Order of two Bloch levels at R in a simple cubic lattice with space group Pn3̄m

A particle in the infinite continuum has H = −∇² + V, with

V = 2 C₁ + 0.4 C₂ + 0.5 C₃
C₁ = cos x cos y cos z
C₂ = cos 2x + cos 2y + cos 2z
C₃ = cos 2x sin y sin z + cyclic

Lengths are in units of a/2π and energies of (2πħ/a)²/2m, for a cube of side a. Reciprocal vectors G = (h, j, l) have integer entries, and |G|² = h² + j² + l².

At Bloch vector k = (1/2, 1/2, 1/2), sector A is even under (x, y, z) → (−x, y + π, z + π), (−z + π, y, −x + π) and (y, x, z). Sector B is even under (−y + π, −x + π, z) and (x, z, y), and odd under (−x, y + π, z + π). Bound their lowest levels, E_A and E_B, and Δ = E_B − E_A. “+ cyclic” adds the two images, under x → y → z → x, of all the terms before it in its sum.

Bounds are rounded outwards (lower ones down, upper ones up), and each term in a sum's upper bound is rounded up. Percentages, and bounds on Δ for this V, come from the printed numbers.

Term by term V ≥ −(2×1 + 0.4×3 + 0.5×3) = −4.7, and subdividing the cell proves V ≥ v = −2.71.

Sector A has symmetrized waves of kinetic energy 0.75, 2.75, 4.75, …, of which seven are needed.

function | kinetic energy t | mean square
f₁ = sin(x/2 + y/2) sin(z/2) + cos(x/2 − y/2) cos(z/2) | 0.75 | 1/2
f₂ = cos(3x/2 + y/2 + z/2) + cos(3x/2 + y/2 − z/2) + cos(3x/2 − y/2 + z/2) − cos(3x/2 − y/2 − z/2) + cyclic | 2.75 | 6
f₃ = cos(3x/2 + 3y/2 + z/2) − cos(3x/2 + 3y/2 − z/2) + cos(3x/2 − 3y/2 + z/2) + cos(3x/2 − 3y/2 − z/2) + cyclic | 4.75 | 6
f₄ = cos(5x/2 + y/2 + z/2) − cos(5x/2 + y/2 − z/2) − cos(5x/2 − y/2 + z/2) − cos(5x/2 − y/2 − z/2) + cyclic | 6.75 | 6
f₅ = sin(3x/2 + 3y/2) sin(3z/2) + cos(3x/2 − 3y/2) cos(3z/2) | 6.75 | 1/2
f₆ = cos(5x/2 + 3y/2 + z/2) + cos(5x/2 + 3y/2 − z/2) − cos(5x/2 − 3y/2 + z/2) + cos(5x/2 − 3y/2 − z/2) + cos(5x/2 + y/2 + 3z/2) − cos(5x/2 + y/2 − 3z/2) + cos(5x/2 − y/2 + 3z/2) + cos(5x/2 − y/2 − 3z/2) + cyclic | 8.75 | 12
f₇ = cos(5x/2 + 3y/2 + 3z/2) + cos(5x/2 + 3y/2 − 3z/2) + cos(5x/2 − 3y/2 + 3z/2) − cos(5x/2 − 3y/2 − 3z/2) + cyclic | 10.75 | 6

C₁f₁ = (1/8) f₁ + (1/16) f₂ + (1/16) f₃ + (1/8) f₅
C₂f₁ = (1/4) f₂ − (1/4) f₄
C₃f₁ = (1/16) f₂ − (1/8) f₃ − (1/16) f₄ + (3/8) f₅ − (1/16) f₆ + (1/16) f₇
Vf₁ = 0.25 f₁ + 0.25625 f₂ + 0.0625 f₃ − 0.13125 f₄ + 0.4375 f₅ − 0.03125 f₆ + 0.03125 f₇

So f₁ has energy θ = 0.75 + 0.25 = 1, and squared couplings (after normalization) w₂ = 0.25625²×12 = 5043/6400, w₃ = 0.0625²×12 = 0.046875, w₄ = 0.13125²×12 = 1323/6400, w₅ = 0.4375² = 49/256, w₆ = 0.03125²×24 = 0.0234375 and w₇ = 0.03125²×12 = 3/256. Orthogonal to f₁, H ≥ t + v ≥ 2.75 − 2.71 = 0.04. By the Schur complement, any E below 0.04 with Σ w/(t + v − E) ≤ θ − E is a lower bound. At E = −0.53 the sum is (5043/6400)/0.57 + 0.046875/2.57 + 0.398125/4.57 + 0.0234375/6.57 + (3/256)/8.57 ≤ 1.383 + 0.019 + 0.088 + 0.004 + 0.002 = 1.496, and θ − E = 1.53, so E_A ≥ −0.53. Temple's inequality gives nothing from f₁, since 0.04, the bound on the sector's second level, doesn't exceed θ. V averages 0.25 in f₂, so f₁ + u f₂ has energy (1 + 6.15 u + 36 u²)/(1 + 12 u²), and u = −0.11 gives E_A ≤ 0.67.

Sector B starts at t = 0.75, 2.75, 4.75, …, of which seven are needed.

function | t | mean square
g₁ = sin(x/2 + y/2) cos(z/2) + cos(x/2 − y/2) sin(z/2) | 0.75 | 1/2
g₂ = sin(3x/2 + y/2 + z/2) − sin(3x/2 + y/2 − z/2) − sin(3x/2 − y/2 + z/2) − sin(3x/2 − y/2 − z/2) + cyclic | 2.75 | 6
g₃ = sin(3x/2 + 3y/2 + z/2) + sin(3x/2 + 3y/2 − z/2) − sin(3x/2 − 3y/2 + z/2) + sin(3x/2 − 3y/2 − z/2) + cyclic | 4.75 | 6
g₄ = sin(5x/2 + y/2 + z/2) + sin(5x/2 + y/2 − z/2) + sin(5x/2 − y/2 + z/2) − sin(5x/2 − y/2 − z/2) + cyclic | 6.75 | 6
g₅ = sin(3x/2 + 3y/2) cos(3z/2) + cos(3x/2 − 3y/2) sin(3z/2) | 6.75 | 1/2
g₆ = sin(5x/2 + 3y/2 + z/2) − sin(5x/2 + 3y/2 − z/2) + sin(5x/2 − 3y/2 + z/2) + sin(5x/2 − 3y/2 − z/2) + sin(5x/2 + y/2 + 3z/2) + sin(5x/2 + y/2 − 3z/2) − sin(5x/2 − y/2 + 3z/2) + sin(5x/2 − y/2 − 3z/2) + cyclic | 8.75 | 12
g₇ = sin(5x/2 + 3y/2 + 3z/2) − sin(5x/2 + 3y/2 − 3z/2) − sin(5x/2 − 3y/2 + 3z/2) − sin(5x/2 − 3y/2 − 3z/2) + cyclic | 10.75 | 6

C₁g₁ = −(1/8) g₁ − (1/16) g₂ + (1/16) g₃ + (1/8) g₅
C₂g₁ = (1/4) g₂ + (1/4) g₄
C₃g₁ = (1/16) g₂ + (1/8) g₃ + (1/16) g₄ − (3/8) g₅ − (1/16) g₆ − (1/16) g₇
Vg₁ = −0.25 g₁ + 0.00625 g₂ + 0.1875 g₃ + 0.13125 g₄ + 0.0625 g₅ − 0.03125 g₆ − 0.03125 g₇

Here θ = 0.75 − 0.25 = 0.5, and w₂ = 0.00625²×12 = 3/6400, w₃ = 0.1875²×12 = 0.421875, w₄ = 0.13125²×12 = 1323/6400, w₅ = 0.0625² = 1/256, w₆ = 0.03125²×24 = 0.0234375 and w₇ = 0.03125²×12 = 3/256. E must stay below 2.75 − 2.71 = 0.04. At E = 0.03 the sum is (3/6400)/0.01 + 0.421875/2.01 + 0.210625/4.01 + 0.0234375/6.01 + (3/256)/8.01 ≤ 0.047 + 0.210 + 0.053 + 0.004 + 0.002 = 0.316, and θ − E = 0.47, so E_B ≥ 0.03. Temple fails, as 0.04 ≤ θ. V averages 0 in g₃, so g₁ + u g₃ has energy (0.5 + 4.5 u + 57 u²)/(1 + 12 u²), and u = −0.043 gives E_B ≤ 0.41.

So far −0.64 ≤ Δ ≤ 0.94, which leaves the order open. Now let P project on a sector's n functions of least kinetic energy, listed above or not. Ritz's upper bound ignores the rest. Schur's lower bound keeps the couplings to them, but lowers V to −2.71 among them. Aronszajn's lowers W = V + 2.71 ≥ 0 to WP(PWP)⁻¹PW, and also bounds the second level, which Temple's inequality needs.

sector | n | Ritz (upper) | Schur | Aronszajn | Temple | (upper − best lower)/splitting | time
A | 1 | 1.00 | −0.52 | −0.32 | −2.20 | 601% | 4 ms
A | 3 | 0.67 | 0.52 | 0.54 | 0.41 | 59% | 5 ms
A | 7 | 0.5816 | 0.5775 | 0.5777 | 0.5631 | 1.8% | 4 ms
A | 16 | 0.578362 | 0.578294 | 0.578296 | 0.577751 | 0.030% | 4 ms
A | 39 | 0.57830166 | 0.57830163 | 0.57830163 | 0.57830129 | 1.4×10⁻⁵% | 8 ms
B | 1 | 0.50 | 0.03 | 0.03 | no bound | 214% | 5 ms
B | 3 | 0.400 | 0.336 | 0.340 | 0.221 | 27% | 5 ms
B | 7 | 0.3604 | 0.3584 | 0.3585 | 0.3467 | 0.87% | 5 ms
B | 16 | 0.358842 | 0.358813 | 0.358814 | 0.358458 | 0.013% | 5 ms
B | 39 | 0.35881646 | 0.35881644 | 0.35881644 | 0.35881611 | 9.1×10⁻⁶% | 8 ms

Hence −0.21948522 ≤ Δ ≤ −0.21948517, and B is lower. Among all the levels at this k (uncertified), E_A is band 5 and E_B is band 1.

First-order perturbation theory gives Δ = −0.5. Second order gives 1 − (5043/6400)/2 − 0.046875/4 − 0.398125/6 − 0.0234375/8 − (3/256)/10 ≈ 0.5238 for A, which is provably too low, by about 25% of |Δ|. For B it gives 0.5 − (3/6400)/2 − 0.421875/4 − 0.210625/6 − 0.0234375/8 − (3/256)/10 ≈ 0.3551, which is provably too low, by about 1.7% of |Δ|.

By Hellmann–Feynman, ⟨C⟩ is a level's slope in that term's amplitude. The means in the converged states are uncertified, and the last column is proved.

term | mean in f₁ | in state A | in g₁ | in state B | Δ without the term
C₁ | 1/8 | −0.01 | −1/8 | −0.15 | [−0.000001, 0.000001]
C₂ | 0 | −0.78 | 0 | −0.27 | [−0.491, −0.490]
C₃ | 0 | −0.42 | 0 | −0.25 | [−0.288, −0.287]